Moment hierarchy for the spin-1/2 XYZ model in a field on the frustrated bilayer breathing kagome lattice, J = (0.5, 1, 0.5, 0.6, 0.2), η = 0.5, Δ = 0.4, h = 1.5

Spins 1/2 with Pauli matrices X, Y, Z sit on the infinite frustrated bilayer breathing kagome lattice. Its 2D cell has six sites (A1 to A6), and A4(0,−1) is A4 shifted by (0,−1) cells. Each cell's 27 bonds form five symmetry classes:
class 1, J₁ = 0.5: A1–A4, A1–A5, A2–A3, A2–A6, A3–A6, A4–A5 (in a layer, making triangles)
class 2, J₂ = 1: A1–A4(0,−1), A1–A5(1,−1), A2–A3(0,−1), A2–A6(1,−1), A3–A6(1,0), A4–A5(1,0) (in a layer, making triangles)
class 3, J₃ = 0.5: A1–A2, A3–A4, A5–A6 (rungs, making dimers)
class 4, J₄ = 0.6: A1–A3, A1–A6, A2–A4, A2–A5, A3–A5, A4–A6 (diagonals between the layers, making hexagons)
class 5, J₅ = 0.2: A1–A3(0,−1), A1–A6(1,−1), A2–A4(0,−1), A2–A5(1,−1), A3–A5(1,0), A4–A6(1,0) (diagonals between the layers, making hexagons)
H = Σ J (XᵢXⱼ + η YᵢYⱼ + Δ ZᵢZⱼ) − h Σ Zᵢ counts each bond once, with η = 0.5, Δ = 0.4 and h = 1.5. Bound the ground-state energy per site, e.

Bounds and proved ranges are rounded outwards (lower ends down, upper ends up). Gaps and percentages come from the printed numbers.

Let x₁, x₂, x₃, x₄, x₅ be the means of ⟨XX⟩ over each class, y₁, y₂, y₃, y₄, y₅ those of ⟨YY⟩ over each class, z₁, z₂, z₃, z₄, z₅ those of ⟨ZZ⟩ over each class and m that of ⟨Z⟩ over the sites. Then e = 0.5 x₁ + x₂ + 0.25 x₃ + 0.6 x₄ + 0.2 x₅ + 0.25 y₁ + 0.5 y₂ + 0.125 y₃ + 0.3 y₄ + 0.1 y₅ + 0.2 z₁ + 0.4 z₂ + 0.1 z₃ + 0.24 z₄ + 0.08 z₅ − 1.5 m. Let each bond take the field (5/17)|J| from each end. One bond splits into blocks with ZZ = −1 and 1, with levels −0.95, 0.55, 0.2 ± √(0.25² + (5/17)²) in classes 1 and 3; −1.9, 1.1, 0.4 ± √(0.5² + (10/17)²) in class 2; −1.14, 0.66, 0.24 ± √(0.3² + (6/17)²) in class 4; −0.38, 0.22, 0.08 ± √(0.1² + (2/17)²) in class 5. Term by term, e ≥ −(3/2) × 0.95 − 1.9 − 1.14 − 0.38 = −4.8450.

Any state bounds e from above. These repeat a unit along the given cell vectors, perhaps with commuting or disjoint gates on top, so that interval arithmetic can evaluate them on the infinite lattice.
optimized unit | repeated by | e ≤
six unentangled spins | (1,0) (0,1) | −1.1050
six spins with 27 commuting gates exp(−iθSᶻSᶻ), one a bond, in local axes | (1,0) (0,1) | −1.2062
one 12-site cluster | (1,0) (1,−2) | −1.2007
one 12-site cluster joined by one 4-site, two 3-site and one 2-site gate | (1,0) (1,−2) | −1.2243

The matrix ⟨P†Q⟩ over any list of operators is positive semidefinite in every state. A ground state averaged over symmetries keeps its energy, so entries can be equated under translations and 12 point operations, and many vanish or coincide by spin symmetries and time reversal. Optimizing over the remaining entries, or moments, is a semidefinite program, whose dual certificate is verified in interval arithmetic. The list is centred on A1, with 1 included, and reach is the sum of an operator's sites' distances from the centre, in bonds. For example, with A1, A4, A4(0,−1), A2 as sites 0 to 3, the matrix's real part includes
P \ Q | X₀ | X₁ | X₂ | iZ₀Y₂ | iZ₀Y₃
X₀ | 1 | x₁ | x₂ | y₂ | y₃
X₁ | x₁ | 1 | ⟨X₁X₂⟩ | 0 | 0
X₂ | x₂ | ⟨X₁X₂⟩ | 1 | −z₂ | 0
iZ₀Y₂ | y₂ | 0 | −z₂ | 1 | y₅
iZ₀Y₃ | y₃ | 0 | 0 | y₅ | 1

rung | operators added (how many) | moments | e ≥ | relative gap to −1.2243 | seconds
1 | X, Y, Z to reach 1 (30); H's own bond strings to reach 1 (27) | 98 | −1.4722 | 20% | <0.1
2 | X, Y, Z to reach 2 (78); H's own bond strings to reach 2 (87) | 827 | −1.4283 | 17% | 0.2
3 | other Pauli strings on bonds to reach 1 (54) | 1019 | −1.3949 | 14% | 0.5
4 | H's own bond strings to reach 4 (255); other Pauli strings on bonds to reach 2 (174) | 4006 | −1.3532 | 11% | 11

Starting from rung 3's −1.3949, each group of operators is either dropped or extended by one shell, and the extensions' gains were used to choose rung 4:
operators | e ≥ if dropped | next reach (how many) | moments | e ≥ if extended
X, Y, Z | −1.4747 | 3 (162) | 1587 | −1.3912
H's own bond strings | −1.4340 | 3 (183) | 2459 | −1.3607
other Pauli strings on bonds | −1.4283 | 2 (174) | 1531 | −1.3876
Dropping X, Y, Z costs most, 0.0798 or 47% of that rung's gap. Of the extensions that were run, that of H's own bond strings gains most, 0.0342 or 20% of that rung's gap.

Rung 4 raises the −4.8450 found by hand to −1.3532, with a separate certificate that isn't printed. So −1.3532 ≤ e ≤ −1.2243, which is 0.1193 to 0.2482 below the unentangled state's −1.1050. Minimizing and maximizing a mean under rung 3 and e ≤ −1.2243 bounds it too.
symmetry-averaged mean | rung 4, uncertified | best trial state | proved range
x₁ | −0.166 | −0.204 | −0.334 to 0.655
x₂ | −0.320 | −0.306 | −0.334 to −0.126
x₃ | 0.247 | 0.349 | not run
x₄ | −0.293 | −0.247 | not run
x₅ | −0.146 | −0.189 | not run
y₁ | −0.076 | −0.032 | not run
y₂ | −0.268 | −0.211 | not run
y₃ | 0.088 | 0.055 | not run
y₄ | −0.209 | −0.102 | not run
y₅ | −0.047 | −0.012 | not run
z₁ | −0.057 | 0.045 | not run
z₂ | −0.204 | −0.111 | not run
z₃ | 0.385 | 0.315 | not run
z₄ | −0.148 | 0.009 | not run
z₅ | −0.024 | 0.072 | not run
m | 0.337 | 0.389 | 0.068 to 0.588
XX on A1–A4(−1,0) (2 steps) | 0.108 | not run | −0.443 to 0.839
XX on A1–A1(0,1) (2 steps) | 0.116 | not run | −0.618 to 0.848
XX on A1–A1(1,0) (3 steps) | −0.082 | not run | −0.946 to 0.942
XX on A1–A2(1,0) (3 steps) | −0.038 | not run | not run
XX on A1–A1(1,1) (4 steps) | 0.136 | not run | not run

At other values of h, rung 3 and a state with commuting gates, its repeating unit and angles chosen afresh for each row, give these bounds, beside some of the rung's uncertified means:
h | e ≥ | e ≤ | relative gap | m | XX on A1–A4(−1,0)
0 | −1.1324 | −0.8875 | 28% | 0.00 | 0.08
0.5 | −1.1604 | −0.9194 | 26% | 0.11 | 0.09
1 | −1.2476 | −1.0349 | 21% | 0.24 | 0.10
2 | −1.5925 | −1.4307 | 11% | 0.43 | 0.09
2.5 | −1.8222 | −1.7156 | 6.2% | 0.50 | 0.08
3.5 | −2.5272 | −2.5170 | 0.41% | 0.97 | 0.03